Josephson array at offset charge 1/4 on the simple cubic lattice: moment bootstrap

On the infinite simple cubic lattice, each site has a phase θ and an integer charge n = −i∂/∂θ. A site has 6 neighbours. With ν = n − 1/4 and θ_ij = θ_i − θ_j,
H = ½ Σ ν_i² − 0.05 Σ_⟨ij⟩ cos θ_ij.
Bound the ground-state energy per site, e.

Bounds and proved ranges are rounded outwards (lower ends down, upper ends up). Gaps come from the rounded bounds.

A first lower bound is an uncertainty relation. Let C + iS = 0.05 Σ_j exp i(θ − θ_j) around a site, so that C² + S² ≤ 0.09. For A = ν − i(0.8)S, A†A ≥ 0 reads ν² ≥ 0.8C − 0.64S². A site's energy is at least ½ν² − ½C ≥ 0.32C² − 0.1C − 0.0288, so e ≥ −0.037. Using instead ν² ≥ 1/16 and C ≤ 0.3 gives −0.11875.

Trial states give the upper bounds 1/32 from mean-field theory, which has n = 0; 0.03000 from a product of clusters of 4 sites. A pair gas starts from n = 0 everywhere, with energy 0.03125. Exciting a bond to the normalized first-order correction to its two sites costs Δ = 1, with matrix element τ = 0.03536. Let ψ be the square root of a distribution that excites disjoint bonds with weight y² each, y = 0.035. As ψ ≥ 0 and no off-diagonal element of H is positive, other hops can be dropped, and a bond that is excited with probability w adds at most w(Δ − 2τ/y). The monomer–dimer recursion gives w ≥ 0.001208. With 3 bonds per site that adds at most −0.00369, so e ≤ 0.02756.

The bootstrap works with the moments of a large periodic lattice's ground state, which stays a ground state when averaged over the space group, complex conjugation and the global phase. Let 1 be a neighbour of site 0, with a prime for another such neighbour, and average over the choices. Products are Weyl-ordered. Then
e = ½⟨ν²⟩ − 0.15⟨cos(θ₀ − θ₁)⟩.
Minimizing this under constraints that the ground state obeys gives a lower bound. For any operators O, the matrix ⟨O†O′⟩ is positive (positivity), and ⟨[H, O]⟩ = 0 (stationarity). As no O can lower the energy, the matrix G(O, O′) = ½⟨O†[H, O′] + O′†[H, O]⟩ is positive too (stability). For example,
⟨[H, ν₀ exp i(θ₀ − θ₁)]⟩ = −0.025 − (1/8)⟨cos(θ₁ − θ₁′)⟩ − ⟨ν₀ν₁ cos(θ₀ − θ₁)⟩ + ⟨ν₀² cos(θ₀ − θ₁)⟩ + 0.025⟨cos(2θ₀ − 2θ₁)⟩ + (1/8)⟨cos(2θ₀ − θ₁ − θ₁′)⟩ = 0
G(exp(iθ), exp(iθ)) = 1/2 + ⟨ν⟩
G(exp(−iθ), exp(−iθ)) = 1/2 − ⟨ν⟩
G(exp i(θ₀ − θ₁), exp i(θ₀ − θ₁)) = 1

The first rung is positivity for the operators 1, ν₀, and ν_j and exp ±iθ_0j for the 6 neighbours j of site 0. Later rungs add stationarity and stability, which grow with the moments in use, and these groups of operators (not counting any that the first rung has):
phases (25 operators): exp iθ within two steps
far (78 operators): ν and exp iθ_ij on bonds with an end within one step
two-step (66 operators): exp iθ_ik for two-step paths ijk that contain site 0
doubles (102 operators): exp 2iθ_ij on bonds at site 0, and exp ±i(θ_ji + θ_jk) for paths ijk that contain site 0
kicks (76 operators): exp iθ_i times 1, ν_i, ν_j or exp iθ_ij, and adjoints, on the same bonds
currents (24 operators): ν_i exp ±iθ_ij there
integers: ⟨O†N(N − 1)O′⟩ is positive for phase factors O, as N = n₀ or n₀ + n_j is a whole number
Each dual certificate is checked in interval arithmetic. Its residual is controlled by a priori bounds from ⟨ν²⟩ ≤ 0.37, which holds because e is at most the energy of n = 0.

Each row keeps the earlier constraints. Where there was a choice, the first column shows the gap that each candidate would leave, and the best was taken. Gaps to 0.02756 are relative to the best trial state's gain over the state n = 0, which is 1/32 − 0.02756 = 0.00369.
gap if added | added | moments | largest matrix | e ≥ | gap | seconds (other candidates excluded)
– | first rung | 14 | 20 | −0.02383 | 1393% | 0.01
phases 1393%, far 1348%, two-step 1081%, doubles 1125%, kicks 917%, currents 919%, integers 667%, stationarity 1393%, stability 1393% | integers | 62 | 20 | 0.00296 | 667% | 0.04
phases 591%, far 631%, two-step 266%, doubles 489%, kicks 105%, currents 95%, stationarity 592%, stability 667% | currents | 68 | 44 | 0.02407 | 95% | 0.06
phases 91%, far 84%, two-step 48%, doubles 72%, kicks 89%, stationarity 85%, stability 95% | two-step | 287 | 110 | 0.02578 | 48% | 0.5
phases 48%, far 46%, doubles 32%, kicks 48%, stationarity 43%, stability 48% | doubles | 496 | 212 | 0.02637 | 32% | 2
phases 32%, far 30%, kicks 32%, stationarity 25%, stability 32% | stationarity | 496 | 212 | 0.02665 | 25% | 3
phases 25%, far 23%, kicks 25%, stability 25% | far | 701 | 290 | 0.02670 | 23% | 9
phases 23%, kicks 23%, stability 23% | phases | 701 | 290 | 0.02670 | 23% | 7
kicks 23%, stability 23% | kicks | 701 | 290 | 0.02670 | 23% | 7
– | stability | 769 | 290 | 0.02670 | 23% | 10
The last rung has 35 stationarity equations. Its gap is 863% without integers, 73% without currents, 49% without two-step, 39% without doubles, 30% without stationarity, 25% without far and still 23% without any one of phases, kicks or stability.

Some optimal moments of the first and last rungs follow. They are uncertified, and quantities at an optimum use their unrounded values. Extremizing a moment on the last rung, with the energy held below the best trial state's, proves a range for it. A dash marks a first-rung moment that isn't in e, or a range that wasn't calculated.
moment | first rung | last rung | proved range
⟨ν⟩ | – | −0.245 | −0.253 to −0.220
⟨ν²⟩ | 0.040 | 0.077 | 0.069 to 0.093
⟨cos(θ₀ − θ₁)⟩ | 0.293 | 0.080 | 0.047 to 0.125
⟨ν₀ν₁⟩ | – | 0.058 | –
⟨cos(2θ₀ − 2θ₁)⟩ | – | −0.001 | –
The bounds leave open whether the mean charge ⟨n⟩ = ⟨ν⟩ + 1/4 is exactly 0. In all, 0.02670 ≤ e ≤ 0.02756. Fitted to the last rung's moments, the operator A ≈ ν₀ + 0.25 − 0.061i Σ_j sin θ_0j + 0.0012i Σ_j sin 2θ_0j has ⟨A†A⟩ = 0.0026 before rounding, against 0.077 for its first term alone, so its square is a nearly tight constraint.

With integers, currents, two-step, doubles and stationarity added, at other Josephson couplings:
factor | e ≥ | trial state's e | ⟨ν⟩
1/4 | 0.0310134 | 0.0310159 | −0.25001 to −0.24997
1/2 | 0.030274 | 0.030317 | −0.25014 to −0.24946
2 | −0.012 | 0.009 | −0.28 to 0.13
4 | −0.158 | −0.124 | −0.27 to 0.24